Choosing moments to bound the energy of a complete bipartite graph of 2 and 5 sites in the attractive Hubbard model

The seven sites have one orbital each, and the 10 bonds are 2–3, 1–3, 1–4, 1–5, 1–6, 1–7, 2–4, 2–5, 2–6 and 2–7. The Hamiltonian is H = −t Σ hᵢⱼ + U Σ nᵢ↑nᵢ↓, where hᵢⱼ = Σσ (c†ᵢσ cⱼσ + h.c.) hops along a bond. Here t = 1 and U = −2, so energies are in units of t.

E₀ is the lowest energy of this finite lattice model with seven electrons. Which of 10 families of constraints raise a lower bound on it most?

Bounds are rounded outwards (lower ones down, upper ones up), and in the table of candidates, shares between 1.5% and 2% are rounded down. Unless stated otherwise, gaps and percentages come from the printed numbers.

The one-electron levels are ±3.162 and 0 (five times), so seven free electrons leave an open shell, with five in the five orbitals at 0, at a total of −6.32. With the interaction, the best determinant found gives E₀ ≤ −11.0425, and a Lanczos vector of spin 1/2 over 1225 determinants gives E₀ ≤ −11.3227. Their difference, 0.2802, serves as the correlation energy.

A ground state chosen with total Sᶻ = ½ makes the matrix ⟨A†B⟩ positive semidefinite for A, B in any list of operators, and has ⟨A†(Σnᵢ − 7)⟩ = ⟨A†(Sᶻ − ½)⟩ = 0, so the least ⟨H⟩ under these conditions is a lower bound. The first list has 1, cᵢσ, nᵢ, nᵢ↑nᵢ↓, cᵢ↑cᵢ↓, the spins Sᵢ and their adjoints. Averaging over particle–hole conjugation and the 240 permutations of the sites that preserve H leaves 26 unknown moments, and the bound is −12.3246, which up to rounding is the free value plus U for three pairs.

At site 1 the equations of motion are
  [c₁↑, H] = −c₃↑ − c₄↑ − c₅↑ − c₆↑ − c₇↑ − 2n₁↓c₁↑,
  [n₁↓c₁↑, H] = −2n₁↓c₁↑ − (n₁↓c₃↑ − S⁻₁c₃↓ + c†₃↓c₁↑c₁↓) − (n₁↓c₄↑ − S⁻₁c₄↓ + c†₄↓c₁↑c₁↓) − (n₁↓c₅↑ − S⁻₁c₅↓ + c†₅↓c₁↑c₁↓) − (n₁↓c₆↑ − S⁻₁c₆↓ + c†₆↓c₁↑c₁↓) − (n₁↓c₇↑ − S⁻₁c₇↓ + c†₇↓c₁↑c₁↓).
They suggest some of these 10 candidates, each taken together with adjoints, spin-rotated images and i ↔ j:
- Hubbard operators: nᵢ↓cᵢ↑ on the 7 sites
- bond hops: c†ᵢσ cⱼσ′ on the 10 bonds
- spin-dressed electrons: Sᶻᵢcⱼ↑ + S⁻ᵢcⱼ↓ on the 10 bonds
- charge-dressed electrons: nᵢcⱼ↑ on the 10 bonds
- pair-dressed holes: c†ⱼ↓cᵢ↑cᵢ↓ on the 10 bonds
- electron triples: cᵢ↑cᵢ↓cⱼ↑ on the 10 bonds
- exchange operators: Sᵢ·Sⱼ on the 10 bonds
- distant charge dressings: nᵢcₖ↑ on the 11 pairs i, k two bonds apart
- distant pairs: cᵢσ cₖσ′ on the 11 pairs i, k two bonds apart
- three-site density matrices: ρ ⪰ 0 on the 25 connected triples

Each round tries every candidate left. The table gives the share of the remaining gap that it closes, and the best is kept. A row ends when its family is kept. We stop after six rounds. Figures for sets whose bounds aren't printed use unrounded values.

candidate | round 1 | round 2 | round 3 | round 4 | round 5 | round 6
Hubbard operators | 38%
bond hops | 3% | 3% | 11% | 12% | 15% | 9%
spin-dressed electrons | 5% | 5% | 13% | 5% | 5% | 7%
charge-dressed electrons | 0% | 28% | 27%
pair-dressed holes | 0% | 25% | 26% | 40%
electron triples | 0% | 0% | 0% | 0% | 1% | 0%
exchange operators | 0% | 0% | <0.1% | 0.2% | 0.1% | 0.3%
distant charge dressings | 0% | 33% | 9% | 22% | 25%
distant pairs | 0% | 0% | 1.7% | 0% | 0% | 0%
three-site density matrices | 19% | 54%

round | added | moments | largest block | seconds for the kept set | E₀ ≥ | gap/correlation energy
1 | Hubbard operators | 33 | 6 | 0.05 | −11.9418 | 221%
2 | three-site density matrices | 139 | 9 | 0.2 | −11.6056 | 101%
3 | charge-dressed electrons | 142 | 10 | 0.1 | −11.5306 | 74%
4 | pair-dressed holes | 147 | 14 | 0.2 | −11.4477 | 45%
5 | distant charge dressings | 155 | 17 | 0.2 | −11.4161 | 33%
6 | bond hops | 159 | 17 | 0.2 | −11.4079 | 30%

The distant charge dressings work together with the Hubbard operators: they raise the bound by under 0.001 in round 1, but by 0.207 in round 2. Once the three-site density matrices are in, the gain from distant charge dressings falls from 0.207 to 0.024. Leaving one family out of the final set multiplies its gap by 1.68 (Hubbard operators), 1.67 (three-site density matrices), 1.84 (charge-dressed electrons), 1.77 (pair-dressed holes), 1.24 (distant charge dressings) and 1.10 (bond hops).

Here are some uncertified moments of the optima found, beside the symmetry-averaged trial state's. Spin correlations are left out where the energy needn't fix them yet.

moment | round 1 | round 2 | round 6 | trial state
⟨n₁↑n₁↓⟩ | 0.289 | 0.290 | 0.275 | 0.223
⟨n₃↑n₃↓⟩ | 0.449 | 0.425 | 0.416 | 0.425
⟨h₁₃⟩ | 0.629 | 0.620 | 0.614 | 0.618
⟨S₁·S₃⟩ | – | −0.020 | −0.028 | −0.029

The mean occupations per one-electron orbital, each rounded on its own, are:

level | round 1 | round 2 | round 6 | trial state
−3.162 | 1.995 | 1.980 | 1.971 | 1.977
0.000 | 1.000 | 1.000 | 1.000 | 1.000
3.162 | 0.005 | 0.020 | 0.029 | 0.023

With the multipliers checked in interval arithmetic, the families kept give −11.4079 ≤ E₀ ≤ −11.3227. For other values of U, here is the bracket with the first list and Hubbard operators, and the share of it that one more family closes.

U | −8 | 1 | 2 | 4 | 8 | 16
E₀ ≤ | −27.781 | −5.557 | −4.896 | −3.847 | −2.543 | −1.429
E₀ ≥ | −29.152 | −5.841 | −5.393 | −4.606 | −3.429 | −2.145
bond hops | 2% | 0% | 0% | 0% | 0% | 0.1%
spin-dressed electrons | 3% | 88% | 87% | 84% | 84% | 86%
charge-dressed electrons | 22% | 4% | 6% | 8% | 10% | 12%
pair-dressed holes | 18% | 0.4% | 1% | 1% | 2% | 2%
electron triples | 0% | 0% | 0% | 0% | 0% | 0%
exchange operators | 0% | 0% | 0% | 0% | 0% | 0%
distant charge dressings | 28% | 31% | 28% | 21% | 13% | 5%
distant pairs | 0% | 0% | 0% | 0% | 0% | 0%
three-site density matrices | 45% | 85% | 86% | 86% | 88% | 88%